Five pairs in 16 evenly spaced levels, with repulsive pairing

A grain has 16 twofold levels at ε₁, …, ε₁₆ = 0, 1, …, 15. With b_i† creating a pair in level i and n_i = b_i†b_i = 0 or 1, H = Σ 2ε_i n_i − Σ G_ij b_i†b_j, where G_ij = −3 for all i and j. Bound the lowest energy E of 10 electrons that are all paired (4,368 states).

After allowing for any numerical error, bounds are rounded outwards (lower ones down, upper ones up). Gaps come from the printed numbers.

The best single filling of five levels gives E ≤ 20 + 15 = 35. Second-order perturbation theory lowers that by 3²/2 + 3²/4 + 3²/4 + 3²/6 + … (55 terms) ≈ 42.554, to −7.554, which the bounds below show to be under E. ⟨H⟩ is linear in the positive matrix P_ij = ⟨b_i†b_j⟩ of trace 5, and a single pair's energies are ≥ 0.45, 2.54, 4.60, 6.66, …, so E ≥ 5·0.45 = 2.25. Yang's cap of 5·12/16 = 15/4 on P's eigenvalues gives E ≥ (15/4)·0.45 + (5/4)·2.54 ≥ 4.86.

Projected BCS gives E ≤ 25.967 and diagonalization gives E ≤ 25.015, a gain of 9.985 on the single filling, and gaps are shares of that. Minimizing ⟨H⟩ under more and more conditions that every state obeys (⪰ 0 marks a Gram matrix) gives lower bounds:
(1) P ⪰ 0, ⟨n_i⟩ ≤ 1 and Σ⟨n_i⟩ = 5 (136 moments, 50 ms): E ≥ 19.999, gap 50%. This optimum has |P(3,4)| = 0.40, above √((1 − ⟨n₃⟩)(1 − ⟨n₄⟩)) = √((1 − 1.00)(1 − 1.00)), which (2) forbids.
(2) Holes, ⟨b_i b_j†⟩ ⪰ 0 (136 moments, 50 ms): E ≥ 24.871, gap 1.4%.
(3) Positive density matrices for all 120 sets of two levels (256 moments, 0.4 s): E ≥ 24.871, no gain to these digits.
(4) ⟨n_i n_j⟩ ⪰ 0 and Σ_j ⟨n_i n_j⟩ = 5⟨n_i⟩ (256 moments, 0.4 s): E ≥ 24.876, gap 1.4%. This optimum violates (5), with the eigenvalue −0.027 at k = 5.
(5) The 32 matrices ⟨m b_i†b_j + (1 − m) b_j b_i†⟩ ⪰ 0, with m = n_k or 1 − n_k and i, j ≠ k (256 moments, 0.5 s): E ≥ 24.879, gap 1.4%.
(6) Both halves of (5) separately, with Σ_(k≠i,j) ⟨n_k b_i†b_j⟩ = 4 P_ij for i ≠ j (1,936 moments, 4 s): E ≥ 24.941, gap 0.74%.
At (5), dropping (2) gives 24.775, (3) gives 24.871 and (4) gives 24.871.

Some of the moments at some of these optima (uncertified), beside the trial states':
optimum | (1) | (2) | (4) | (6) | projected BCS | diagonalization
⟨n₁⟩ | 1.00 | 0.96 | 0.96 | 0.96 | 0.97 | 0.96
⟨n₂⟩ | 1.00 | 0.96 | 0.96 | 0.96 | 0.97 | 0.96
⟨n₃⟩ | 1.00 | 0.95 | 0.95 | 0.95 | 0.96 | 0.95
⟨n₄⟩ | 1.00 | 0.94 | 0.94 | 0.93 | 0.96 | 0.94
⟨n₅⟩ | 1.00 | 0.90 | 0.89 | 0.90 | 0.96 | 0.90
⟨n₆⟩ | 0.00 | 0.09 | 0.10 | 0.09 | 0.04 | 0.09
⟨n₇⟩ | 0.00 | 0.05 | 0.05 | 0.05 | 0.03 | 0.05
⟨n₈⟩ | 0.00 | 0.04 | 0.04 | 0.04 | 0.02 | 0.04
⟨n₉⟩ | 0.00 | 0.03 | 0.03 | 0.03 | 0.02 | 0.03
⟨n₁₆⟩ | 0.00 | 0.01 | 0.01 | 0.01 | 0.01 | 0.01
P(5,1) | −0.22 | 0.05 | 0.05 | 0.05 | 0.04 | 0.05
P(5,4) | −0.29 | 0.07 | 0.07 | 0.06 | 0.04 | 0.06
P(5,6) | 0.00 | −0.23 | −0.25 | −0.23 | −0.09 | −0.22
P(5,7) | 0.00 | −0.13 | −0.14 | −0.14 | −0.08 | −0.13
P(5,16) | 0.00 | −0.03 | −0.03 | −0.03 | −0.04 | −0.03
P's top eigenvalue | 1.45 | 1.43 | 1.42 | 1.41 | 1.28 | 1.39

So E is 24.941 to 25.015, with the lower bound from step (6), whose own certificate isn't printed. Other sectors are bounded by separate runs of step (6) and of the trial states. With levels 5 and 6 blocked by single electrons (energy 4 + 5) and four pairs in the rest, the total is 25.560 to 25.601. Breaking that pair changes the energy by 0.545 to 0.660, against 1 without interaction. With levels 4 and 6 blocked by single electrons (energy 3 + 5) and four pairs in the rest, the total is 26.423 to 26.473. Breaking that pair changes the energy by 1.408 to 1.532, against 2 without interaction.